Raising a lower bound with dressed operators: 6 electrons in 6 orbitals of the triplet N[C][Na] with its H4–N–C–Na dihedral at 0°

The triplet CH₂NNa (SMILES N[C][Na]), turned about its N–C bond so that the dihedral H4–N–C–Na is 0° (from 96°). Bond lengths in Å: N–C 1.34. We keep 6 electrons in 6 atom-centred combinations of ROHF/6-31G orbitals of the triplet, and freeze the other 20. They are 1 = sp(C), 2 = p(N), 3 = p(C), 4 = p′(C), 5 = s(Na), 6 = p(Na).

Let a_p and b_p remove an up and a down electron from orbital p, and E_pq = a_p†a_q + b_p†b_q. Then H = Σ h_pq E_pq + ½ Σ (pq|rs) (E_pq E_rs − δ_qr E_ps) is defined by these rounded integrals, with h_pq = h_qp and (pq|rs) = (qp|rs) = (rs|pq). Any others are set to zero. That can drop small repulsion integrals, apart from their mean field, which we add to h. With that and the rounding, this H is only a model of the active space. Energies are in millihartree.
h11 = −2469, h22 = −2080, h33 = −2286, h44 = −2225, h55 = −854, h66 = −820, h12 = 7, h13 = 6, h14 = 6, h15 = −90, h16 = −1, h23 = −100, h26 = −8, h35 = 4, h36 = −38, h45 = 40, h56 = 7
(11|11) = 623, (11|22) = 279, (11|33) = 559, (11|44) = 527, (11|55) = 156, (11|66) = 161, (22|22) = 696, (22|33) = 336, (22|44) = 324, (22|55) = 120, (22|66) = 125, (33|33) = 626, (33|44) = 528, (33|55) = 145, (33|66) = 153, (44|44) = 558, (44|55) = 144, (44|66) = 149, (55|55) = 214, (55|66) = 174, (66|66) = 173
(12|12) = 2, (13|13) = 98, (14|14) = 92, (15|15) = 2, (23|23) = 5, (34|34) = 30, (56|56) = 35
(11|14) = −6, (11|15) = 14, (11|23) = −15, (11|45) = −7, (22|14) = −2, (22|15) = 7, (22|23) = −13, (22|36) = 3, (22|45) = −4, (22|56) = −4, (33|13) = −4, (33|14) = 5, (33|15) = 12, (33|23) = −10, (33|36) = −3, (33|45) = −5, (33|56) = −2, (44|14) = 15, (44|15) = 12, (44|23) = −9, (44|36) = −2, (44|45) = −5, (44|56) = −2, (55|13) = −2, (55|14) = −13, (55|15) = −2, (55|45) = −2, (66|14) = −9, (66|45) = −2, (66|56) = 3
(12|13) = −7, (13|16) = 2, (13|34) = 6, (13|35) = 2, (13|46) = −2, (13|56) = 9, (14|15) = −2, (14|36) = −2, (14|45) = 4

E₀ is the lowest energy of this finite-basis H for 6 electrons with total spin 1. ⟨H⟩ is linear in the moments γ_pq = ⟨E_pq⟩ and Γ(pq|rs) = ⟨E_pq E_rs⟩ − δ_qr γ_ps, the spin-free one- and two-electron reduced density matrices (RDMs). As H is real, we can take the state to be real, with γ_pq = γ_qp and Γ(pq|rs) = Γ(rs|pq) = Γ(qp|sr). Minimizing ⟨H⟩ over all values of the moments that meet a chosen set of necessary conditions is a semidefinite program, and gives a lower bound (the variational 2-RDM method, or bootstrap).

Our operators are the excitations E_pq, the triplet excitations M_pq = √6 b_p†a_q, the singlet pairs S_pq = b_q a_p + b_p a_q, the triplet pairs T_pq = √6 a_q a_p, the hole pairs S† and T†, and c_p = √2 a_p and c†. The square roots only clear fractions. Averaging a state over all directions of its spin leaves γ and Γ unchanged, so we always do so, for trial states too. Then γ and Γ determine the averages of our operators' products, through ⟨a_p†a_q⟩ = γ_pq/2, ⟨a_p†b_r†b_s a_q⟩ = [2Γ(pq|rs) + Γ(ps|rq)]/6 and ⟨a_p†a_r†a_s a_q⟩ = [Γ(pq|rs) − Γ(ps|rq)]/6, and the same with a and b exchanged.

The N-representability conditions that we impose are:
- Sum rules, two for the number of electrons and one for the total spin: Σ γ_pp = 6, Σ_r Γ(pq|rr) = 5γ_pq and Σ Γ(pq|qp) = −10.
- The square O†O has ⟨O†O⟩ ≥ 0 for every real combination O of the operators in a chosen basis, so that their moment matrix ⟨A†B⟩ is positive semidefinite. It has a block for each type of operator, and the constant 1 counts as type E. Complete blocks give the P (S, T), Q (S†, T†) and G (E, M) conditions.

For a cubic operator O, the three-body terms cancel in the anticommutator {O†, O} = O†O + OO†, which we take as its square. So ⟨{O†, O}⟩ ≥ 0 is one more condition on the same moments (Erdahl). Cubic operators in the basis get blocks of their own, with entries ⟨{A†, B}⟩. The blocks Ec and Ma hold the products E_pq c_r (spin 1/2) and M_pq a_r (spin 3/2), and if complete they give the T2 condition. Sc and Ta hold S_pq c_r (spin 1/2) and T_pq a_r (spin 3/2), and give T1. Not all are independent, as S_pq c_r + S_qr c_p + S_rp c_q = 0.

This H is small enough to diagonalize, so we do that first. To make a trial state, we take the main kets of the exact lowest state, and optimize and round their amplitudes. This trial state, which we don't normalize, gives an upper bound. In its kets, pq creates the singlet pair a_p†b_q† + a_q†b_p†, pp creates a_p†b_p†, and a lone p creates a_p†.
ψ = 500|11 22 4 5⟩ + 303|11 23 4 5⟩ + 77|11 33 4 5⟩ − 65|22 33 4 5⟩ + 53|22 55 1 4⟩ + 42|23 55 1 4⟩ + 36|11 26 4 5⟩ + 28|11 34 2 5⟩ + 13|11 22 4 6⟩ + 12|33 55 1 4⟩ + 10|11 36 4 5⟩ + 9|11 22 3 4⟩ − 8|13 22 4 6⟩ + 6|11 23 4 6⟩ + 6|12 33 4 6⟩ + 5|22 33 1 5⟩ − 4|12 44 3 5⟩ + 4|13 55 2 4⟩ − 4|22 66 1 4⟩ + 4|26 55 1 4⟩ + 4|34 55 1 2⟩ − 3|11 33 2 4⟩ + 3|22 33 1 4⟩ − 3|22 36 4 5⟩ − 3|23 66 1 4⟩ − 3|26 33 4 5⟩ − 2|11 56 2 4⟩ − 2|22 33 4 6⟩ + |36 55 1 4⟩
Its energy is U ≈ −7628.731, and its correlation energy, counted from the determinant of its most occupied natural orbitals, is 22. The orbitals hold 1.97, 1.57, 0.44, 1.00, 1.01 and 0.01 electrons. By the gap we mean U minus the lower bound, and by a gain or loss a rise or fall of the lower bound. We also use E₀ to judge our progress and decide when to stop.

We start with every linear and quadratic operator in the basis. The bound is then −7633.32.

The solver's cost grows with the size of the moment matrix, so here we add dressed operators: fixed combinations of up to 8 terms, each of which takes only one row. To find candidates, we take the matrix that each cubic block would have if it were complete, as 1 − θ times its value at the minimizer plus θ times its value in ψ. We search it for small submatrices with a negative eigenvalue, and round the lowest eigenvectors of the most promising. There are three ways to use each: imposing only its own square, adding it to the basis as one operator, so that it can mix with the others in its block, and adding each of its terms separately. Each way includes the one before. At each step we try each candidate as one operator, and keep the one that gains most. Afterwards we compare the three ways for the winner and a random sample of the others. Choices are made before rounding, and ties or very near ties are broken arbitrarily. Gains, losses and computed bounds follow from the rounded gaps, so a very small gain or loss shows as zero. Moments, matrix entries, weights and other diagnostics are each rounded from unrounded values, so they can disagree in the last digits, or show as zero when small. Numbers are computed in floating point unless they are called proved. Proved bounds are rounded outwards, and the windows between them come from the printed numbers, as do percentages. By the minimizer we mean the optimal moments, taken near their analytic centre if they aren't unique.

The dual solution is a certificate: it writes ⟨H⟩ as the bound plus nonnegative terms, such as weighted squares. A term's slack is its value in ψ, so the slacks add up to the gap and show where the bound, or ψ, falls short. In a tight certificate, an operator's square can therefore have a large weight only if the operator nearly annihilates ψ. A certificate's split into squares isn't unique, so squares that we quote in different places can come from different splits. If a square averages to −v at the minimizer, forcing it up to zero should raise the bound by about kv²/2, where k is its stiffness. A new operator often gains more than that, since it allows other squares too. One extra solve gives the stiffness of every square: 1/k = gᵀ(∇²Φ)⁻¹g, where g is the gradient of that average with respect to the independent moments, and Φ = −μ Σ log det is the interior-point solver's barrier, summed over the blocks and scalar inequalities, at the central path's point with μ = gap/200.

Step 1. The gap is 4.59. We try 17 candidates, and show 6.
Terms with most slack, taking at most one from each block: the square of S14† + 0.18 S44† + 0.07 S22† + 0.03 S11† + … with weight 75 has 0.8; the square of E55 + 0.95 E66 + 0.41 E22 − 1.69 + … with weight 151 has 0.7; the square of S34 − 0.36 S24 + 0.2 S16 − 0.04 S35 + … with weight 25 has 0.7.
The off-diagonal moments that lower the minimizer's energy most, relative to ψ, are Γ(13|13) = −0.184 (−0.150 in ψ; coefficient 98 in ⟨H⟩, counting every term with this moment), γ15 = 0.130 (0.114 in ψ; coefficient −180 in ⟨H⟩) and Γ(34|43) = −0.33 (−0.27 in ψ; coefficient 30 in ⟨H⟩).
The minimizer has Γ(15|51) = −0.954 (−0.989 in ψ; coefficient 2 in ⟨H⟩) and γ11 = 1.949 (1.966 in ψ). For A = M11a5 and B = M51a5,
⟨{A†, A}⟩ = 3γ11 − 3Γ(11|11) − Γ(11|55) − 2Γ(15|51) = 0.022
⟨{A†, B}⟩ = 3γ15 − 3Γ(11|15) − 3Γ(15|55) = −0.37, ⟨{B†, B}⟩ = 3γ55 − Γ(11|55) − 2Γ(15|51) − 3Γ(55|55) = 2.89
So O = A + 0.1B has ⟨{O†, O}⟩ = −0.023, against 0.0042 in ψ.
θ | O | ⟨{O†, O}⟩ | in ψ | k | kv²/2 | gain from its square | as one operator | as separate terms
0 | E53c1 − 0.5 E52c1 − 0.1 E13c1 + 0.1 E53c5 | −0.018 | 0.038 | 130 | 0.02 | 0.02 | 0.02 | 0.03
0 | M11a5 + 0.1 M51a5 | −0.023 | 0.0042 | 96 | 0.03 | 0.02 | 0.02 | 0.03
0 | S34c1 − 0.8 S14c3 + 0.4 S14c2 − 0.3 S24c1 + 0.1 S34c5 | −0.11 | 0.076 | 280 | 1.7 | 0.72 | 0.72 | 1.04
0 | S14c3 − 0.6 S14c2 − 0.4 S34c1 | −0.058 | 0.058 | 490 | 0.82 | 0.75 | 0.75 | 0.77
0 | T23a6 − 0.1 T12a5 + 0.1 T13a5 − 0.1 T23a5 | −0.0054 | 0.0089 | 510 | 0.01 | 0.02 | 0.02 | 0.03
0.7 | T13a6 − 0.3 T12a6 − 0.2 T12a3 − 0.18 T35a6 + 0.13 T23a5 − 0.1 T25a6 − 0.05 T23a4 − 0.01 T13a5 | −0.0038 | 0.00093 | 410 | <0.01 | 0.01 | 0.01 | 0.02
We keep S14c3 − 0.6 S14c2 − 0.4 S34c1. To see why S14c3 and S14c2 go together, note that S14c3|11 23 4 5⟩ = S14c2|11 22 4 5⟩. These kets have amplitudes 303 and 500 in ψ, so they cancel in S14c3 − 0.61 S14c2. Its square averages to 0.052 in ψ, against 0.41 for S14c3 alone.

Step 2. The gap is 3.84. We try 15 candidates, and show 5.
The minimizer has Γ(34|43) = −0.32 (−0.27 in ψ; coefficient 30 in ⟨H⟩) and γ33 = 0.455 (0.440 in ψ). For A = S34c1, B = S24c1 and C = S34c5,
⟨{A†, A}⟩ = 4 − 2γ11 − 2γ33 − 2γ44 + Γ(11|33) + Γ(11|44) + 2Γ(33|44) + 2Γ(34|43) = 0.249
⟨{A†, B}⟩ = −2γ23 + Γ(11|23) + 2Γ(23|44) + 2Γ(24|43) = 0.666, ⟨{B†, B}⟩ = 4 − 2γ11 − 2γ22 − 2γ44 + Γ(11|22) + Γ(11|44) + 2Γ(22|44) + 2Γ(24|42) = 1.68
⟨{A†, C}⟩ = −2γ15 + Γ(15|33) + Γ(15|44) = −0.05, ⟨{B†, C}⟩ = Γ(15|23) = 0.14, ⟨{C†, C}⟩ = 4 − 2γ33 − 2γ44 − 2γ55 + 2Γ(33|44) + Γ(33|55) + 2Γ(34|43) + Γ(44|55) = 0.81
So O = A − 0.4B + 0.1C has ⟨{O†, O}⟩ = −0.028, against 0.029 in ψ.
θ | O | ⟨{O†, O}⟩ | in ψ | k | kv²/2 | gain from its square | as one operator | as separate terms
0 | E53c2 − 0.9 E52c3 + 0.2 E56c2 | −0.056 | 0.062 | 37 | 0.06 | 0.05 | 0.05 | 0.05
0.7 | E34c3 − 0.6 E24c3 − 0.6 E34c2 + 0.5 E33c4 − 0.35 E23c4 − 0.25 E32c4 | −0.062 | 0.0036 | 150 | 0.29 | 0.14 | 0.14 | 0.14
0.7 | S55c2 + 0.5 S55c3 − 0.3 S15c2 − 0.2 S35c1 + 0.2 S45c3 + 0.2 S45c6 + 0.1 S25c1 | −0.044 | 0.0032 | 64 | 0.06 | 0.07 | 0.08 | 0.21
0 | S34c1 − 0.5 S14c3 − 0.4 S24c1 + 0.3 S14c2 + 0.1 S34c5 | −0.045 | 0.050 | 170 | 0.17 | 0.10 | 0.19 | 0.29
0 | S34c1 − 0.4 S24c1 + 0.1 S34c5 | −0.028 | 0.029 | 370 | 0.15 | 0.08 | 0.15 | 0.25
We keep S34c1 − 0.5 S14c3 − 0.4 S24c1 + 0.3 S14c2 + 0.1 S34c5. Note that S34c1|11 23 4 5⟩ = S24c1|11 22 4 5⟩ and S34c1|11 34 2 5⟩ = −2 S24c1|11 22 4 5⟩. In ψ, |11 23 4 5⟩, |11 34 2 5⟩ and |11 22 4 5⟩ have amplitudes 303, 28 and 500, so they cancel in S34c1 − 0.49 S24c1. Its square averages to 0.051 in ψ, against 0.32 for S34c1 alone.

Step 3. The gap is 3.65. We try 15 candidates, and show 6.
The minimizer has γ33 = 0.454 (0.440 in ψ) and γ23 = 0.771 (0.776 in ψ; coefficient −200 in ⟨H⟩). For A = S44c3 and B = S44c2,
⟨{A†, A}⟩ = 8 − 4γ33 − 8γ44 + 4Γ(33|44) + 4Γ(44|44) = −0.008
⟨{A†, B}⟩ = −4γ23 + 4Γ(23|44) = 0.036, ⟨{B†, B}⟩ = 8 − 4γ22 − 8γ44 + 4Γ(22|44) + 4Γ(44|44) = 0.04
So O = A − 0.5B has ⟨{O†, O}⟩ = −0.034, against 0.0004 in ψ.
θ | O | ⟨{O†, O}⟩ | in ψ | k | kv²/2 | gain from its square | as one operator | as separate terms
0.7 | E35c3 − 0.7 E35c2 − 0.66 E25c3 + 0.49 E33c5 − 0.34 E23c5 − 0.31 E32c5 − 0.03 E31c3 | −0.051 | 0.0087 | 77 | 0.10 | 0.05 | 0.05 | 0.06
0.7 | E35c3 − 0.7 E35c2 − 0.66 E25c3 + 0.49 E33c5 − 0.34 E23c5 − 0.31 E32c5 | −0.050 | 0.0085 | 77 | 0.10 | 0.05 | 0.05 | 0.05
0 | M11a5 + 0.1 M51a5 | −0.016 | 0.0042 | 130 | 0.02 | 0.01 | 0.01 | 0.02
0.7 | M11a5 + 0.12 M51a5 | −0.019 | 0.0036 | 130 | 0.02 | 0.02 | 0.02 | 0.02
0.7 | M11a5 + 0.12 M51a5 − 0.1 M21a6 + 0.1 M31a6 | −0.020 | 0.0036 | 130 | 0.03 | 0.02 | 0.02 | 0.02
0 | S44c3 − 0.5 S44c2 | −0.034 | 0.0004 | 97 | 0.06 | 0.07 | 0.09 | 0.10
We keep S44c3 − 0.5 S44c2.

Step 4. The gap is 3.56. We try 15 candidates, and show 5.
The minimizer has Γ(35|53) = −0.28 (−0.24 in ψ; coefficient 0 in ⟨H⟩) and Γ(22|55) = 1.572 (1.591 in ψ). For A = S35c2, B = S25c3 and C = S16c2,
⟨{A†, A}⟩ = 4 − 2γ22 − 2γ33 − 2γ55 + Γ(22|33) + Γ(22|55) + 2Γ(33|55) + 2Γ(35|53) = 0.343
⟨{A†, B}⟩ = −2 + γ22 + γ33 + γ55 − Γ(22|55) + Γ(23|32) − Γ(25|52) − Γ(33|55) − Γ(35|53) = 0.411, ⟨{B†, B}⟩ = 4 − 2γ22 − 2γ33 − 2γ55 + Γ(22|33) + 2Γ(22|55) + 2Γ(25|52) + Γ(33|55) = 0.466
⟨{A†, C}⟩ = 2Γ(13|65) + 2Γ(15|63) = 0.024, ⟨{B†, C}⟩ = −Γ(13|65) − Γ(15|63) = −0.012, ⟨{C†, C}⟩ = 4 − 2γ11 − 2γ22 − 2γ66 + Γ(11|22) + 2Γ(11|66) + 2Γ(16|61) + Γ(22|66) = 0.03
So O = A − 0.9B − 0.7C has ⟨{O†, O}⟩ = −0.053, against 0.057 in ψ.
θ | O | ⟨{O†, O}⟩ | in ψ | k | kv²/2 | gain from its square | as one operator | as separate terms
0.7 | E35c3 − 0.7 E35c2 − 0.66 E25c3 + 0.49 E33c5 − 0.34 E23c5 − 0.31 E32c5 | −0.049 | 0.0085 | 74 | 0.09 | 0.05 | 0.05 | 0.05
0.7 | M11a5 + 0.12 M51a5 | −0.024 | 0.0036 | 120 | 0.03 | 0.03 | 0.03 | 0.03
0 | S35c2 − 0.8 S25c3 + 0.4 S12c3 − 0.4 S13c2 − 0.3 S13c6 + 0.2 S56c2 | −0.077 | 0.056 | 36 | 0.11 | 0.07 | 0.07 | 0.10
0 | S35c2 − 0.9 S25c3 − 0.7 S16c2 | −0.053 | 0.057 | 41 | 0.06 | 0.05 | 0.05 | 0.07
0 | T23a6 − 0.1 T12a5 + 0.1 T13a5 − 0.1 T23a5 − 0.03 T24a5 | −0.0041 | 0.011 | 630 | 0.01 | 0.01 | 0.01 | 0.02
We keep S35c2 − 0.8 S25c3 + 0.4 S12c3 − 0.4 S13c2 − 0.3 S13c6 + 0.2 S56c2. Note that S13c2|11 23 4 5⟩ = S12c3|11 23 4 5⟩. So this ket of ψ is annihilated by S13c2 − S12c3. Its square averages to 0.019 in ψ, against 0.39 for S13c2 alone.

Step 5. The gap is 3.49. We try 17 candidates, and show 6.
Slack in each block or other part of the certificate, leaving out any that rounds to zero: E 0.94, M 0.47, S 0.19, S† 0.55, T 0.01, T† 0.24, Sc 1.09.
The minimizer has γ33 = 0.454 (0.440 in ψ) and γ66 = 0.013 (0.007 in ψ). For A = T23a6 and B = T12a5,
⟨{A†, A}⟩ = 6 − 3γ22 − 3γ33 − 3γ66 + Γ(22|33) + Γ(22|66) − Γ(23|32) − Γ(26|62) + Γ(33|66) − Γ(36|63) = −0.0012
⟨{A†, B}⟩ = −Γ(13|56) + Γ(16|53) = 0.077, ⟨{B†, B}⟩ = 6 − 3γ11 − 3γ22 − 3γ55 + Γ(11|22) + Γ(11|55) − Γ(12|21) − Γ(15|51) + Γ(22|55) − Γ(25|52) = 2.28
So O = A − 0.03B has ⟨{O†, O}⟩ = −0.0038, against 0.0062 in ψ.
θ | O | ⟨{O†, O}⟩ | in ψ | k | kv²/2 | gain from its square | as one operator | as separate terms
0 | E53c2 − 0.9 E52c3 − 0.7 E43c2 + 0.5 E42c3 + 0.3 E56c2 | −0.030 | 0.10 | 8.3 | <0.01 | 0.01 | 0.01 | 0.01
0.7 | E24c4 + 0.6 E64c4 + 0.5 E34c4 − 0.01 E34c1 + 0.005 E61c4 | −0.0010 | 0.00024 | 1400 | <0.01 | 0.00 | 0.00 | 0.00
0 | M11a5 + 0.3 M12a3 − 0.1 M21a3 + 0.1 M51a5 + 0.07 M31a3 | −0.013 | 0.0059 | 160 | 0.01 | 0.01 | 0.01 | 0.02
0.7 | S33c2 + 0.6 S22c3 + 0.13 S11c2 − 0.1 S23c6 + 0.1 S36c2 | −0.029 | 0.0015 | 850 | 0.36 | 0.25 | 0.29 | 0.35
0 | S33c2 + 0.3 S22c3 + 0.3 S36c2 + 0.2 S11c3 | −0.017 | 0.0044 | 950 | 0.14 | 0.12 | 0.21 | 0.31
0 | T23a6 − 0.03 T12a5 | −0.0038 | 0.0062 | 670 | <0.01 | 0.02 | 0.02 | 0.02
We keep S33c2 + 0.6 S22c3 + 0.13 S11c2 − 0.1 S23c6 + 0.1 S36c2. Note that S33c2|22 33 4 5⟩ = S11c2|11 22 4 5⟩. These kets have amplitudes −65 and 500 in ψ, so they cancel in S33c2 + 0.13 S11c2. Its square averages to 0.050 in ψ, against 0.10 for S33c2 alone.

Step 6. The gap is 3.20. We try 18 candidates, and show 5.
Terms with most slack: the square of S14c3 − 0.6 S14c2 − 0.6 S34c1 + 0.29 S33c2 + … with weight 15 has 1.0; the square of S14† + 0.35 S23† + 0.26 S33† + 0.19 S11† + … with weight 34 has 0.36.
Off the diagonal, the energy is lowered most by γ15 = 0.127 (0.114 in ψ; coefficient −180 in ⟨H⟩), Γ(13|13) = −0.162 (−0.150 in ψ; coefficient 98 in ⟨H⟩) and Γ(14|41) = −0.997 (−0.990 in ψ; coefficient 92 in ⟨H⟩).
The minimizer has γ33 = 0.450 (0.440 in ψ) and γ66 = 0.013 (0.007 in ψ). For A = T23a6, B = T12a5, C = T13a5 and D = T24a5,
⟨{A†, A}⟩ = 6 − 3γ22 − 3γ33 − 3γ66 + Γ(22|33) + Γ(22|66) − Γ(23|32) − Γ(26|62) + Γ(33|66) − Γ(36|63) = −0.0020
⟨{A†, B}⟩ = −Γ(13|56) + Γ(16|53) = 0.075, ⟨{B†, B}⟩ = 6 − 3γ11 − 3γ22 − 3γ55 + Γ(11|22) + Γ(11|55) − Γ(12|21) − Γ(15|51) + Γ(22|55) − Γ(25|52) = 2.29
⟨{A†, C}⟩ = Γ(12|56) − Γ(16|52) = 0.030, ⟨{B†, C}⟩ = −3γ23 + Γ(11|23) − Γ(12|31) + Γ(23|55) − Γ(25|53) = 1.17, ⟨{C†, C}⟩ = 6 − 3γ11 − 3γ33 − 3γ55 + Γ(11|33) + Γ(11|55) − Γ(13|31) − Γ(15|51) + Γ(33|55) − Γ(35|53) = 0.66
⟨{A†, D}⟩ = Γ(34|65) − Γ(35|64) = 0.046, ⟨{B†, D}⟩ = 3γ14 + Γ(12|24) − Γ(14|22) − Γ(14|55) + Γ(15|54) = −0.01, ⟨{C†, D}⟩ = Γ(12|34) − Γ(14|32) = 0.01, ⟨{D†, D}⟩ = 6 − 3γ22 − 3γ44 − 3γ55 + Γ(22|44) + Γ(22|55) − Γ(24|42) − Γ(25|52) + Γ(44|55) − Γ(45|54) = 1.89
So O = A − 0.1B + 0.1C − 0.03D has ⟨{O†, O}⟩ = −0.0061, against 0.010 in ψ.
θ | O | ⟨{O†, O}⟩ | in ψ | k | kv²/2 | gain from its square | as one operator | as separate terms
0.7 | M21a3 − 0.28 M21a2 + 0.25 M31a3 − 0.15 M31a2 − 0.1 M33a5 − 0.09 M23a5 − 0.05 M41a4 + 0.04 M32a5 | −0.012 | 0.0017 | 2300 | 0.17 | 0.24 | 0.24 | 0.31
0.7 | M21a3 − 0.26 M21a2 − 0.08 M23a5 − 0.06 M33a5 − 0.04 M41a4 + 0.02 M32a5 | −0.011 | 0.0025 | 2000 | 0.12 | 0.14 | 0.14 | 0.15
0.7 | S44c5 + 0.6 S45c1 − 0.3 S45c3 − 0.2 S44c1 + 0.04 S11c4 | −0.026 | 0.0039 | 55 | 0.02 | 0.02 | 0.02 | 0.05
0 | S44c3 − 0.9 S22c3 − 0.8 S44c2 + 0.7 S11c3 − 0.4 S11c2 | −0.034 | 0.013 | 130 | 0.08 | 0.08 | 0.12 | 0.17
0 | T23a6 − 0.1 T12a5 + 0.1 T13a5 − 0.03 T24a5 | −0.0061 | 0.010 | 660 | 0.01 | 0.03 | 0.03 | 0.05
We keep M21a3 − 0.28 M21a2 + 0.25 M31a3 − 0.15 M31a2 − 0.1 M33a5 − 0.09 M23a5 − 0.05 M41a4 + 0.04 M32a5. Note that M21a3|11 33 4 5⟩ = M21a2|11 23 4 5⟩. These kets have amplitudes 77 and 303 in ψ, so they cancel in M21a3 − 0.25 M21a2. Its square averages to 0.033 in ψ, against 0.11 for M21a3 alone.

Step 7. The gap is 2.958. We try 18 candidates, and show 5.
The minimizer has γ11 = 1.9556 (1.966 in ψ), Γ(11|44) = 1.952 (1.966 in ψ), Γ(14|41) = −0.9959 (−0.990 in ψ; coefficient 92 in ⟨H⟩) and Γ(11|11) = 1.9365. For O = E14c1 + 0.5 E11c4,
⟨{O†, O}⟩ = [2γ11 − Γ(11|11) + Γ(11|44) + 2Γ(14|41)] + 0.25[2γ11 + 2Γ(11|11)] − [γ11 + Γ(11|11)] = 1.9349 + 1.9461 − 3.8921 = −0.0111, against 0.0077 in ψ.
θ | O | ⟨{O†, O}⟩ | in ψ | k | kv²/2 | gain from its square | as one operator | as separate terms
0 | E14c1 + 0.5 E11c4 | −0.011 | 0.0077 | 2100 | 0.13 | 0.125 | 0.125 | 0.125
0.7 | E34c3 + 0.8 E24c2 + 0.6 E64c6 + 0.5 E33c4 + 0.4 E22c4 + 0.4 E54c4 + 0.3 E66c4 | −0.025 | 0.0023 | 170 | 0.053 | 0.044 | 0.044 | 0.075
0.7 | M32a6 + 0.43 M33a6 − 0.36 M22a6 − 0.31 M23a6 + 0.07 M12a5 − 0.05 M44a6 − 0.04 M32a5 + 0.03 M13a5 | −0.0086 | 0.0027 | 100 | 0.004 | 0.010 | 0.011 | 0.024
0.7 | M32a6 + 0.44 M33a6 − 0.36 M22a6 − 0.31 M23a6 − 0.05 M44a6 − 0.035 M32a5 + 0.01 M15a6 | −0.0075 | 0.0026 | 100 | 0.003 | 0.008 | 0.008 | 0.023
0.7 | S44c5 + 0.6 S45c1 − 0.3 S44c3 − 0.2 S45c3 + 0.04 S11c4 | −0.028 | 0.0032 | 62 | 0.024 | 0.020 | 0.026 | 0.076
We keep E14c1 + 0.5 E11c4.

Step 8. The gap is 2.833. We try 16 candidates, and show 5.
The minimizer has Γ(34|43) = −0.305 (−0.274 in ψ; coefficient 30 in ⟨H⟩). For A = E34c3, B = E24c2, C = E33c4 and D = E22c4,
⟨{A†, A}⟩ = 2γ33 − Γ(33|33) + Γ(33|44) + 2Γ(34|43) = 0.696
⟨{A†, B}⟩ = −Γ(23|32) = −0.375, ⟨{B†, B}⟩ = 2γ22 − Γ(22|22) + Γ(22|44) + 2Γ(24|42) = 2.123
⟨{A†, C}⟩ = −γ33 − Γ(33|33) = −0.500, ⟨{B†, C}⟩ = −Γ(22|33) = −0.449, ⟨{C†, C}⟩ = 2γ33 + 2Γ(33|33) = 1.001
⟨{A†, D}⟩ = −Γ(22|33) = −0.449, ⟨{B†, D}⟩ = −γ22 − Γ(22|22) = −2.722, ⟨{C†, D}⟩ = 2Γ(22|33) = 0.899, ⟨{D†, D}⟩ = 2γ22 + 2Γ(22|22) = 5.44
So O = A + 0.8B + 0.5C + 0.4D has ⟨{O†, O}⟩ = −0.026, against 0.0080 in ψ.
θ | O | ⟨{O†, O}⟩ | in ψ | k | kv²/2 | gain from its square | as one operator | as separate terms
0 | E34c3 + 0.8 E24c2 + 0.5 E33c4 + 0.4 E22c4 | −0.026 | 0.0080 | 460 | 0.16 | 0.119 | 0.171 | 0.187
0 | E43c2 − 0.7 E42c3 + 0.4 E52c3 − 0.4 E53c2 + 0.1 E43c6 | −0.018 | 0.064 | 29 | 0.005 | 0.003 | 0.003 | 0.005
0.7 | E14c2 + E24c1 + 0.95 E21c4 + 0.54 E34c1 + 0.53 E14c3 + 0.46 E31c4 + 0.06 E13c4 + 0.06 E14c6 | −0.042 | 0.010 | 420 | 0.37 | 0.327 | 0.327 | 0.390
0 | M32a3 + 0.4 M32a6 − 0.3 M33a6 + 0.2 M23a6 − 0.06 M42a4 + 0.05 M12a5 + 0.04 M43a4 | −0.011 | 0.012 | 310 | 0.019 | 0.022 | 0.024 | 0.038
0 | T23a6 − 0.03 T12a5 − 0.03 T24a5 | −0.0033 | 0.0080 | 660 | 0.004 | 0.007 | 0.007 | 0.007
We keep E14c2 + E24c1 + 0.95 E21c4 + 0.54 E34c1 + 0.53 E14c3 + 0.46 E31c4 + 0.06 E13c4 + 0.06 E14c6.

Step 9. The gap is 2.506. We try 17 candidates, and show 6.
Slack by part: E 0.93, M 0.27, S 0.09, S† 0.24, T 0.01, T† 0.11, Ec 0.14, Ma 0.06, Sc 0.66.
The minimizer has Γ(22|55) = 1.574 (1.591 in ψ) and Γ(23|55) = 0.779 (0.786 in ψ; coefficient 0 in ⟨H⟩). For A = S55c2, B = S55c3 and C = S15c2,
⟨{A†, A}⟩ = 8 − 4γ22 − 8γ55 + 4Γ(22|55) + 4Γ(55|55) = 0.082
⟨{A†, B}⟩ = −4γ23 + 4Γ(23|55) = 0.033, ⟨{B†, B}⟩ = 8 − 4γ33 − 8γ55 + 4Γ(33|55) + 4Γ(55|55) = 0.099
⟨{A†, C}⟩ = −4γ15 + 2Γ(15|22) + 4Γ(15|55) = 0.344, ⟨{B†, C}⟩ = 2Γ(15|23) = 0.284, ⟨{C†, C}⟩ = 4 − 2γ11 − 2γ22 − 2γ55 + Γ(11|22) + 2Γ(11|55) + 2Γ(15|51) + Γ(22|55) = 1.54
So O = A + 0.5B − 0.3C has ⟨{O†, O}⟩ = −0.013, against 0.0027 in ψ.
θ | O | ⟨{O†, O}⟩ | in ψ | k | kv²/2 | gain from its square | as one operator | as separate terms
0 | E43c2 − E53c2 + 0.9 E52c3 − 0.7 E42c3 − 0.3 E56c2 | −0.050 | 0.13 | 4.8 | 0.006 | 0.003 | 0.005 | 0.005
0 | M32a3 + 0.7 M32a6 + 0.1 M23a6 − 0.06 M42a4 + 0.04 M43a4 | −0.0085 | 0.012 | 140 | 0.005 | 0.008 | 0.013 | 0.017
0.7 | M32a6 + 0.42 M33a6 − 0.37 M22a6 − 0.31 M23a6 + 0.07 M12a5 − 0.05 M44a6 − 0.04 M32a5 + 0.03 M13a5 | −0.011 | 0.0027 | 110 | 0.007 | 0.013 | 0.013 | 0.026
0.7 | M32a6 + 0.42 M33a6 − 0.37 M22a6 − 0.31 M23a6 − 0.05 M44a6 − 0.04 M32a5 | −0.0093 | 0.0030 | 100 | 0.004 | 0.010 | 0.010 | 0.022
0 | S33c2 + 0.8 S44c3 + 0.4 S11c3 + 0.3 S23c6 + 0.24 S33c6 − 0.1 S11c2 + 0.1 S14c3 | −0.034 | 0.0065 | 340 | 0.20 | 0.149 | 0.232 | 0.321
0 | S55c2 + 0.5 S55c3 − 0.3 S15c2 | −0.013 | 0.0027 | 62 | 0.005 | 0.009 | 0.025 | 0.032
We keep S33c2 + 0.8 S44c3 + 0.4 S11c3 + 0.3 S23c6 + 0.24 S33c6 − 0.1 S11c2 + 0.1 S14c3.

Step 10. The gap is 2.274. We try 18 candidates, and show 6.
The minimizer has γ33 = 0.452 (0.440 in ψ) and γ66 = 0.014 (0.007 in ψ). For A = T23a6, B = T12a5 and C = T24a5,
⟨{A†, A}⟩ = 6 − 3γ22 − 3γ33 − 3γ66 + Γ(22|33) + Γ(22|66) − Γ(23|32) − Γ(26|62) + Γ(33|66) − Γ(36|63) = −0.0013
⟨{A†, B}⟩ = −Γ(13|56) + Γ(16|53) = 0.060, ⟨{B†, B}⟩ = 6 − 3γ11 − 3γ22 − 3γ55 + Γ(11|22) + Γ(11|55) − Γ(12|21) − Γ(15|51) + Γ(22|55) − Γ(25|52) = 2.29
⟨{A†, C}⟩ = Γ(34|65) − Γ(35|64) = 0.053, ⟨{B†, C}⟩ = 3γ14 + Γ(12|24) − Γ(14|22) − Γ(14|55) + Γ(15|54) = 0.00, ⟨{C†, C}⟩ = 6 − 3γ22 − 3γ44 − 3γ55 + Γ(22|44) + Γ(22|55) − Γ(24|42) − Γ(25|52) + Γ(44|55) − Γ(45|54) = 1.89
So O = A − 0.03B − 0.03C has ⟨{O†, O}⟩ = −0.0043, against 0.0080 in ψ.
θ | O | ⟨{O†, O}⟩ | in ψ | k | kv²/2 | gain from its square | as one operator | as separate terms
0.7 | E34c3 + 0.8 E24c2 + 0.5 E33c4 + 0.4 E22c4 + 0.1 E34c6 + 0.1 E63c4 + 0.1 E64c3 + 0.05 E36c4 | −0.034 | 0.0032 | 390 | 0.23 | 0.156 | 0.161 | 0.176
0 | M32a3 + 0.7 M32a6 + 0.1 M23a6 − 0.06 M42a4 + 0.04 M43a4 | −0.0083 | 0.012 | 120 | 0.004 | 0.004 | 0.008 | 0.012
0 | M32a3 + 0.9 M32a6 + 0.1 M23a6 − 0.06 M42a4 + 0.04 M43a4 − 0.03 M44a6 | −0.014 | 0.013 | 72 | 0.007 | 0.007 | 0.007 | 0.014
0 | S44c5 − 0.5 S44c1 + 0.4 S45c1 − 0.4 S45c3 − 0.3 S44c3 | −0.024 | 0.0058 | 40 | 0.012 | 0.009 | 0.013 | 0.123
0 | T23a6 − 0.03 T12a5 − 0.03 T24a5 | −0.0043 | 0.0080 | 660 | 0.006 | 0.015 | 0.015 | 0.016
0 | T23a6 − 0.1 T12a5 + 0.1 T13a5 − 0.1 T23a5 − 0.03 T24a5 − 0.01 T34a5 | −0.0047 | 0.011 | 640 | 0.007 | 0.014 | 0.014 | 0.025
We keep E34c3 + 0.8 E24c2 + 0.5 E33c4 + 0.4 E22c4 + 0.1 E34c6 + 0.1 E63c4 + 0.1 E64c3 + 0.05 E36c4.

Step 11. The gap is 2.113. We try 15 candidates, and show 5.
Terms with most slack: the square of E55 + 0.91 E66 + 0.44 E22 − 1.71 + … with weight 147 has 0.37; the square of S34c1 − 0.73 S44c3 − 0.63 S14c3 − 0.38 S24c1 + … with weight 4.7 has 0.26.
The minimizer has Γ(22|55) = 1.575 (1.591 in ψ) and Γ(23|55) = 0.778 (0.786 in ψ; coefficient 0 in ⟨H⟩). For A = S55c2, B = S55c3 and C = S15c2,
⟨{A†, A}⟩ = 8 − 4γ22 − 8γ55 + 4Γ(22|55) + 4Γ(55|55) = 0.083
⟨{A†, B}⟩ = −4γ23 + 4Γ(23|55) = 0.030, ⟨{B†, B}⟩ = 8 − 4γ33 − 8γ55 + 4Γ(33|55) + 4Γ(55|55) = 0.098
⟨{A†, C}⟩ = −4γ15 + 2Γ(15|22) + 4Γ(15|55) = 0.342, ⟨{B†, C}⟩ = 2Γ(15|23) = 0.278, ⟨{C†, C}⟩ = 4 − 2γ11 − 2γ22 − 2γ55 + Γ(11|22) + 2Γ(11|55) + 2Γ(15|51) + Γ(22|55) = 1.54
So O = A + 0.5B − 0.3C has ⟨{O†, O}⟩ = −0.013, against 0.0027 in ψ.
θ | O | ⟨{O†, O}⟩ | in ψ | k | kv²/2 | gain from its square | as one operator | as separate terms
0 | E22c3 − E44c3 + 0.7 E66c3 + 0.5 E23c3 − 0.44 E11c3 + 0.2 E11c2 − 0.2 E21c1 + 0.1 E32c3 | −0.027 | 0.017 | 150 | 0.055 | 0.064 | 0.064 | 0.108
0 | M22a4 + 0.7 M23a4 + 0.65 M32a4 − 0.1 M24a6 + 0.1 M62a4 | −0.017 | 0.0076 | 95 | 0.014 | 0.017 | 0.025 | 0.048
0.7 | M22a4 + 0.43 M23a4 + 0.43 M32a4 + 0.3 M33a4 − 0.08 M24a6 + 0.08 M62a4 | −0.023 | 0.0017 | 150 | 0.040 | 0.053 | 0.054 | 0.072
0 | S55c2 + 0.5 S55c3 − 0.3 S15c2 | −0.013 | 0.0027 | 67 | 0.006 | 0.009 | 0.025 | 0.029
0.7 | S55c2 + 0.5 S55c3 − 0.3 S15c2 + 0.3 S45c6 + 0.2 S56c1 + 0.02 S11c2 | −0.026 | 0.0021 | 72 | 0.024 | 0.037 | 0.041 | 0.056
We keep E22c3 − E44c3 + 0.7 E66c3 + 0.5 E23c3 − 0.44 E11c3 + 0.2 E11c2 − 0.2 E21c1 + 0.1 E32c3.

Step 12. The gap is 2.049. We try 16 candidates, and show 5.
θ | O | ⟨{O†, O}⟩ | in ψ | k | kv²/2 | gain from its square | as one operator | as separate terms
0 | E52c3 − E53c2 + 0.5 E43c2 − 0.4 E42c3 − 0.3 E56c2 − 0.06 E51c2 | −0.016 | 0.10 | 10 | 0.001 | 0.001 | 0.003 | 0.015
0 | M22a4 + 0.4 M23a4 + 0.4 M32a4 + 0.31 M33a4 + 0.1 M62a4 − 0.08 M24a6 | −0.019 | 0.0056 | 140 | 0.025 | 0.029 | 0.029 | 0.063
0.7 | M22a4 + 0.44 M23a4 + 0.44 M32a4 + 0.3 M33a4 − 0.08 M24a6 + 0.08 M62a4 | −0.023 | 0.0015 | 130 | 0.034 | 0.046 | 0.047 | 0.063
0.7 | S55c2 + 0.5 S55c3 − 0.3 S15c2 + 0.2 S45c6 − 0.1 S15c6 + 0.02 S11c2 | −0.035 | 0.0014 | 91 | 0.056 | 0.061 | 0.065 | 0.087
0 | T23a6 − 0.1 T23a5 − 0.06 T12a5 + 0.05 T13a5 − 0.03 T24a5 | −0.0050 | 0.0086 | 630 | 0.008 | 0.009 | 0.009 | 0.010
We keep S55c2 + 0.5 S55c3 − 0.3 S15c2 + 0.2 S45c6 − 0.1 S15c6 + 0.02 S11c2. Since S15c6 takes an electron from the nearly empty p(Na), and its adjoint puts an electron into the nearly full sp(C), both nearly annihilate ψ, and its square averages to only 0.026 there.

Step 13. The gap is 1.984. We try 16 candidates, and show 6.
The minimizer has Γ(22|33) = 0.450 (0.432 in ψ) and Γ(35|53) = −0.251 (−0.243 in ψ; coefficient 0 in ⟨H⟩). For A = E25c2, B = E35c3, C = E22c5 and D = E33c5,
⟨{A†, A}⟩ = 2γ22 − Γ(22|22) + Γ(22|55) + 2Γ(25|52) = 1.9814
⟨{A†, B}⟩ = −Γ(23|32) = −0.3671, ⟨{B†, B}⟩ = 2γ33 − Γ(33|33) + Γ(33|55) + 2Γ(35|53) = 0.8127
⟨{A†, C}⟩ = −γ22 − Γ(22|22) = −2.7287, ⟨{B†, C}⟩ = −Γ(22|33) = −0.4504, ⟨{C†, C}⟩ = 2γ22 + 2Γ(22|22) = 5.457
⟨{A†, D}⟩ = −Γ(22|33) = −0.4504, ⟨{B†, D}⟩ = −γ33 − Γ(33|33) = −0.5021, ⟨{C†, D}⟩ = 2Γ(22|33) = 0.9008, ⟨{D†, D}⟩ = 2γ33 + 2Γ(33|33) = 1.004
So O = A + B + 0.5C + 0.5D has ⟨{O†, O}⟩ = −0.0061, against 0.019 in ψ.
θ | O | ⟨{O†, O}⟩ | in ψ | k | kv²/2 | gain from its square | as one operator | as separate terms
0 | E52c3 − E53c2 + 0.6 E43c2 − 0.4 E42c3 − 0.3 E56c2 | −0.029 | 0.10 | 8.8 | 0.004 | 0.003 | 0.004 | 0.019
0 | E25c2 + E35c3 + 0.5 E22c5 + 0.5 E33c5 + 0.3 E45c5 | −0.010 | 0.021 | 130 | 0.007 | 0.006 | 0.019 | 0.022
0 | E25c2 + E35c3 + 0.5 E22c5 + 0.5 E33c5 | −0.0061 | 0.019 | 170 | 0.003 | 0.004 | 0.021 | 0.022
0.7 | M22a4 + 0.44 M23a4 + 0.44 M32a4 + 0.3 M33a4 + 0.1 M62a4 − 0.08 M24a6 | −0.029 | 0.0029 | 120 | 0.050 | 0.051 | 0.053 | 0.076
0.7 | M22a4 + 0.65 M23a4 + 0.65 M32a4 − 0.1 M24a6 + 0.1 M62a4 | −0.027 | 0.0038 | 84 | 0.031 | 0.033 | 0.034 | 0.057
0 | T23a6 + 0.1 T13a5 − 0.1 T23a5 − 0.07 T12a5 − 0.04 T24a5 | −0.0019 | 0.010 | 570 | 0.001 | 0.002 | 0.002 | 0.002
We keep M22a4 + 0.44 M23a4 + 0.44 M32a4 + 0.3 M33a4 + 0.1 M62a4 − 0.08 M24a6.

Step 14. The gap is 1.931. We try 14 candidates, and show 6.
The minimizer has Γ(25|52) = −0.788 (−0.778 in ψ; coefficient 0 in ⟨H⟩) and Γ(22|33) = 0.452 (0.432 in ψ). For A = E25c2, B = E35c3, C = E22c5 and D = E33c5,
⟨{A†, A}⟩ = 2γ22 − Γ(22|22) + Γ(22|55) + 2Γ(25|52) = 1.9728
⟨{A†, B}⟩ = −Γ(23|32) = −0.3617, ⟨{B†, B}⟩ = 2γ33 − Γ(33|33) + Γ(33|55) + 2Γ(35|53) = 0.8142
⟨{A†, C}⟩ = −γ22 − Γ(22|22) = −2.7319, ⟨{B†, C}⟩ = −Γ(22|33) = −0.4523, ⟨{C†, C}⟩ = 2γ22 + 2Γ(22|22) = 5.464
⟨{A†, D}⟩ = −Γ(22|33) = −0.4523, ⟨{B†, D}⟩ = −γ33 − Γ(33|33) = −0.5039, ⟨{C†, D}⟩ = 2Γ(22|33) = 0.905, ⟨{D†, D}⟩ = 2γ33 + 2Γ(33|33) = 1.008
So O = A + B + 0.5C + 0.5D has ⟨{O†, O}⟩ = −0.0063, against 0.019 in ψ.
θ | O | ⟨{O†, O}⟩ | in ψ | k | kv²/2 | gain from its square | as one operator | as separate terms
0 | E25c2 + E35c3 + 0.5 E22c5 + 0.5 E33c5 | −0.0063 | 0.019 | 160 | 0.003 | 0.003 | 0.020 | 0.021
0 | M11a2 − 0.4 M12a4 − 0.2 M13a4 − 0.2 M21a4 − 0.15 M12a5 − 0.1 M31a4 + 0.1 M51a2 − 0.05 M52a4 | −0.0074 | 0.012 | 980 | 0.027 | 0.035 | 0.036 | 0.052
0 | M11a2 − 0.24 M12a4 − 0.15 M12a5 − 0.12 M13a4 + 0.1 M51a2 − 0.03 M52a4 | −0.0036 | 0.0086 | 1900 | 0.012 | 0.022 | 0.023 | 0.028
0 | M11a2 − 0.2 M12a4 − 0.15 M12a5 − 0.1 M13a4 + 0.1 M51a2 | −0.0020 | 0.0080 | 2200 | 0.004 | 0.010 | 0.011 | 0.015
0 | S44c5 + 0.9 S55c4 + 0.6 S45c1 − 0.4 S44c1 − 0.3 S15c4 + 0.1 S11c4 + 0.1 S46c3 | −0.049 | 0.040 | 16 | 0.019 | 0.024 | 0.027 | 0.042
0.7 | S44c5 + 0.8 S55c4 + 0.5 S45c1 − 0.4 S44c1 − 0.2 S15c4 + 0.04 S11c4 + 0.04 S56c4 | −0.045 | 0.0078 | 21 | 0.021 | 0.026 | 0.028 | 0.039
We keep M11a2 − 0.4 M12a4 − 0.2 M13a4 − 0.2 M21a4 − 0.15 M12a5 − 0.1 M31a4 + 0.1 M51a2 − 0.05 M52a4.

Step 15. The gap is 1.895. We try 15 candidates, and show 5.
θ | O | ⟨{O†, O}⟩ | in ψ | k | kv²/2 | gain from its square | as one operator | as separate terms
0 | M11a5 + 0.4 M12a3 + 0.13 M51a5 − 0.1 M21a6 + 0.07 M31a2 + 0.04 M12a6 − 0.02 M14a5 − 0.02 M41a5 | −0.0037 | 0.0080 | 200 | 0.001 | 0.001 | 0.006 | 0.024
0 | S44c5 + 0.8 S55c4 + 0.7 S45c1 − 0.4 S44c1 − 0.2 S15c4 + 0.1 S46c3 + 0.06 S11c4 | −0.044 | 0.023 | 18 | 0.017 | 0.020 | 0.021 | 0.031
0 | S16c2 − S35c2 + 0.9 S25c3 − 0.5 S12c6 − 0.1 S15c2 | −0.033 | 0.056 | 45 | 0.025 | 0.025 | 0.029 | 0.044
0 | S16c2 − 0.8 S35c2 + 0.7 S25c3 − 0.1 S15c2 | −0.014 | 0.043 | 110 | 0.011 | 0.013 | 0.023 | 0.039
0 | T23a6 − 0.1 T23a5 + 0.09 T13a5 − 0.07 T12a5 − 0.03 T24a5 + 0.01 T12a4 − 0.01 T34a5 | −0.00089 | 0.0087 | 550 | <0.001 | 0.000 | 0.000 | 0.000
We keep S16c2 − S35c2 + 0.9 S25c3 − 0.5 S12c6 − 0.1 S15c2. Since S12c6 takes an electron from the nearly empty p(Na), and its adjoint puts an electron into the nearly full sp(C), both nearly annihilate ψ, and its square averages to only 0.018 there.

Step 16. The gap is 1.866. We try 14 candidates, and show 4.
Slack by part: E 0.65, M 0.18, S 0.08, S† 0.19, T 0.03, T† 0.04, Ec 0.32, Ma 0.13, Sc 0.25.
θ | O | ⟨{O†, O}⟩ | in ψ | k | kv²/2 | gain from its square | as one operator | as separate terms
0 | E52c3 − E53c2 + 0.7 E43c2 − 0.5 E42c3 − 0.3 E56c2 − 0.1 E46c3 | −0.012 | 0.10 | 6.2 | <0.001 | 0.001 | 0.002 | 0.016
0.7 | E25c2 + 0.713 E35c2 + 0.71 E25c3 + 0.504 E22c5 + 0.37 E23c5 + 0.34 E32c5 + 0.077 E65c2 + 0.07 E25c6 | −0.017 | 0.0074 | 48 | 0.007 | 0.005 | 0.010 | 0.013
0.7 | S44c5 + 0.8 S55c4 + 0.7 S45c1 − 0.6 S44c1 − 0.2 S15c4 + 0.05 S11c4 + 0.04 S56c4 | −0.044 | 0.010 | 14 | 0.014 | 0.017 | 0.018 | 0.029
0 | S16c3 + 0.5 S25c3 − 0.5 S35c2 + 0.2 S56c3 | −0.0077 | 0.018 | 180 | 0.005 | 0.007 | 0.023 | 0.050
We keep S16c3 + 0.5 S25c3 − 0.5 S35c2 + 0.2 S56c3.

Step 17. The gap is 1.843. We try 14 candidates, and show 4.
θ | O | ⟨{O†, O}⟩ | in ψ | k | kv²/2 | gain from its square | as one operator | as separate terms
0 | M11a5 + 0.13 M51a5 | −0.0024 | 0.0042 | 180 | 0.001 | 0.000 | 0.003 | 0.005
0 | M22a4 + 0.45 M23a4 + 0.45 M32a4 + 0.3 M33a4 + 0.2 M64a6 − 0.1 M24a6 + 0.1 M62a4 − 0.01 M61a2 | −0.0019 | 0.0032 | 670 | 0.001 | 0.004 | 0.011 | 0.023
0 | S44c5 + 0.9 S55c4 + 0.8 S45c1 − 0.5 S44c1 − 0.3 S15c4 + 0.1 S11c4 + 0.1 S46c3 | −0.052 | 0.038 | 12 | 0.016 | 0.021 | 0.023 | 0.033
0 | S22c6 + 0.26 S23c6 + 0.25 S12c3 + 0.1 S35c2 + 0.07 S22c1 | −0.0032 | 0.0037 | 310 | 0.002 | 0.003 | 0.014 | 0.050
We keep S44c5 + 0.9 S55c4 + 0.8 S45c1 − 0.5 S44c1 − 0.3 S15c4 + 0.1 S11c4 + 0.1 S46c3.

With 17 dressed operators, the bound is −7630.551 and the gap is 1.820. We stop here to keep the program small. The operators' squares alone would leave a gap of 2.053, and their separate terms (84 operators) would leave 1.494.
For comparison, a greedy search with up to 17 plain operators, which also adds many operators at once and prunes them, picks these, with the gap after each: S14c2, S14c3 and S34c1 → 3.82; S12c4 → 3.62; S11c2, S22c3, S33c2, S33c6 and S44c3 → 3.12; S44c2 → 3.02; S34c5 → 2.955; S14c6 → 2.913; S11c3 → 2.869. It takes one more step, to a gap of 2.727 with 17 operators added in all, but we undo it because it gains less per operator than this search's threshold for a last step, about 1.5% of the gap. For the dressed operators the threshold was 0.5%, so the comparison isn't on equal terms.

Completing every cubic block would leave a gap of 0.270.

The sum-of-squares certificate for the conditions that we chose, rounded to rational numbers and verified in exact arithmetic, proves E₀ ≥ −7630.551. These are some of its main squares:
weight | operator | slack
149 | E55 + 0.88 E66 + 0.28 E22 − 1.46 + … | 0.27
116 | S22† + 0.14 S11† − 0.09 S33† + 0.08 S23† + … | 0.04
51 | S11† + 0.51 S23† + 0.44 S33† + 0.37 S44† + … | 0.02
39 | E23 − 0.66 E22 + 0.6 E33 − 0.33 E36 + … | 0.08
19 | M23 + 0.6 M33 − 0.39 M32 − 0.35 M22 + … | 0.07
11 | S23† + 0.59 S33† − 0.35 S15† + 0.34 S14† + … | 0.02

With the trial state, we have proved −7630.551 ≤ E₀ ≤ −7628.730, a window of 1.821, or 8.3% of ψ's correlation energy. Our earlier diagonalization gave E₀ ≈ −7628.825, so the lower bound is off by 1.726 and the upper by 0.095.